Sums of squares for the gap of an anisotropic spin-½ ladder with an exact ground state

On an infinite chain with the rung singlet |s⟩ and the rung triplets |+⟩, |0⟩, |−⟩, Ω has amplitudes ⋯A(s₁)A(s₂)⋯, where
A(s) = [[5,0], [0,5]]
A(+) = [[0,18], [0,0]]
A(0) = [[1,0], [0,−1]]
A(−) = [[0,0], [−1,0]]
In H = Σhᵢ, each h projects 2 adjacent sites on the kernel of their density matrix in Ω. Bound the bulk gap Δ.

All bounds are rounded outwards (lower ones down, upper ones up). The percentage width comes from the printed bounds, as does the percentage after “at least”, which is rounded down.

The entries of A(s₁)A(s₂) give the 2-site states that occur in Ω:
(1,1): 25|ss⟩ + 5|s0⟩ − 18|+−⟩ + 5|0s⟩ + |00⟩
(1,2): 90|s+⟩ + 90|+s⟩ − 18|+0⟩ + 18|0+⟩
(2,1): −5|s−⟩ + |0−⟩ − 5|−s⟩ − |−0⟩
(2,2): 25|ss⟩ − 5|s0⟩ − 5|0s⟩ + |00⟩ − 18|−+⟩
They span 4 of 16 dimensions. Products of length 1 span all 2×2 matrices and 2 sites have exactly 4 zero-energy states. So on any longer stretch those differ only by their end indices, and Ω is the infinite chain's only one. The range of h, split into the parts P that it does not mix, is the orthogonal complement, spanned by these orthogonal vectors (squared norms in brackets):
P₁: φ₁ = |++⟩ (1)
P₂: φ₂ = |−−⟩ (1)
P₃: φ₃ = |s0⟩ − |0s⟩ (2); φ₄ = 2|ss⟩ + 3|+−⟩ + 4|00⟩ + 3|−+⟩ (38); φ₅ = 9|s0⟩ + 5|+−⟩ + 9|0s⟩ − 5|−+⟩ (212); φ₆ = 39|ss⟩ + 49|+−⟩ − 93|00⟩ + 49|−+⟩ (14972)
P₄: φ₇ = |s+⟩ − |+s⟩ (2); φ₈ = |+0⟩ + |0+⟩ (2); φ₉ = |s+⟩ + |+s⟩ + 5|+0⟩ − 5|0+⟩ (52)
P₅: φ₁₀ = |s−⟩ − |−s⟩ (2); φ₁₁ = |0−⟩ + |−0⟩ (2); φ₁₂ = |s−⟩ + 5|0−⟩ + |−s⟩ − 5|−0⟩ (52)

The transfer map E(X) = ΣA(s)XA(s)ᵀ is [[26,324], [1,26]] on X₁₁,X₂₂ and 24 on X₁₂ (likewise transposed). From (x − 8)(x − 24)²(x − 44) = 0 its top eigenvalue is λ = 44, with left eigenvector L = diag(1, 18) and right R = diag(18, 1). The next in modulus is 24, so the correlation length is 1.65.

Upper bound. Superpose, with phases zˣ = e^(ikx), the states in which site x has B in place of A, where B(s) = e₂₁, B(+) = 2e₁₁ + 2e₂₂, B(0) = 0, B(−) = 0 in matrix units eᵢⱼ. A term of H feels only the copies with B under it, and each φ with N ≠ 0 contributes:
φ | N = ⟨φ|BA + zAB⟩ | tr(N†LNR)/‖φ‖²
φ₁ | (36+36z)e₁₂ | 2592 + 2592 cos k
φ₃ | (1+z)e₂₁ | 324 + 324 cos k
φ₄ | (4+4z)e₂₁ | 5184/19 + (5184/19) cos k
φ₅ | (−1+z)e₂₁ | 162/53 − (162/53) cos k
φ₆ | (97+97z)e₂₁ | 407.2 + 407.2 cos k
φ₇ | (−10−8z)e₁₁ + (8+10z)e₂₂ | 2952 + 2880 cos k
φ₈ | (2+2z)e₁₁ + (−2−2z)e₂₂ | 144 + 144 cos k
φ₉ | (20+18z)e₁₁ + (18+20z)e₂₂ | 6516/13 + (6480/13) cos k
The sum 7196 + 7115 cos k, over λ²tr(LR) = 69696, is the energy per site: 0.2053 at k = 0. Copies 0,1,2,3 sites apart overlap by 13/44, 441/1936, 0.124, 0.0678, and the Fourier sum of all overlaps is the squared norm per site, 571/440. So Δ ≤ 0.159. The single mode Σₓe^(ikx)(Oₓ − ⟨O⟩)Ω with O = |s⟩⟨+| and k = 0 gives 0.269. Optimizing B on 1, 2, 3, 4 sites (12, 48, 192, 768 parameters, 3 s) gives Δ ≤ 0.1582, 0.1575, 0.1573, 0.1573 at k = 0.

A short certificate, checked exactly, is M = {h₁,h₂} + ΣᵢΣ_P aᵢ(P) Pᵢ ≥ 0, where h = ΣP:
P | a₁, a₂ | 1 − Σa
P₁, P₂, P₄, P₅ | 6/13, 6/13 | 1/13
P₃ | 1/2, 11/26 | 1/13
The anticommutators have total weight 1 at distance 1, as in H², and farther terms commute and have products ≥ 0. So the translates of M add up to at most H² − (1/13)H, and Δ ≥ 1/13.

Lower bounds. Let εₘ be the least nonzero level of m consecutive terms with open ends. Terms more than 1 apart commute, so their products are ≥ 0, and ‖h‖ ≤ 1. Squaring the block and adding its translates, as Knabe did, then gives Δ ≥ (mεₘ − 1)/(m − 1). Gosset and Mozgunov's weights j(m + 1 − j) on the terms give (25/21)(ε₄ − 1/5) at m = 4. More flexibly, a semidefinite program makes Σᵢⱼhᵢhⱼ/(m − |i − j|) − γΣhᵢ/m + Y⊗1 − 1⊗Y ≥ 0 on the block, where Y acts on the excited states of m − 1 terms, within each class of strings that they connect. Over all translates Y cancels and only distant products are missing, so H² ≥ γH and Δ ≥ γ.
m | largest matrix | εₘ ≥ | Knabe | Gosset–Mozgunov | unknowns in Y | γ | seconds
2 | 20 | 7/13 | 1/13 | 1/13 | 24 | 0.0977 | 0.06
3 | 70 | 0.3714 | 0.0571 | 0.0991 | 425 | 0.135 | 0.3
4 | 252 | 0.2948 | 0.0597 | 0.112 | 6312 | 0.1490 | 57

What mattered at m = 3. Each version of that inequality is limited by a worst block state (uncertified), whose products at distance 0, 1, … add up to about the best γ, in units of its energy. With Y = 0 it has 25, 50, 25% of its energy on successive terms (averaged over degenerate states), whereas Y forces equal shares.
version | % of its energy in the leading parts of h | products by distance | γ
Y = 0 | P₁: 25, P₂: 25, P₄: 22, P₅: 22, the rest: 6 | 1.0000, −0.9432, 0.0016 | 0.0583
no products beyond distance 1 | P₄: 21, P₅: 21, P₁: 20, P₂: 20, the rest: 18 | 1.000, −0.867 | 0.133
full | P₄: 24, P₅: 24, P₁: 18, P₂: 18, the rest: 16 | 1.000, −0.866, 0.001 | 0.135
The best trial state puts 17, 17, 16, 25, 25% of its energy in P₁, P₂, P₃, P₄, P₅ (averaged over 2 degenerate ones).

So 0.1490 ≤ Δ ≤ 0.1573, a width of 5.3% of the upper bound. The level ε₄ exceeds Δ by at least 87%. A ring of 7 sites has gap 0.155 (uncertified).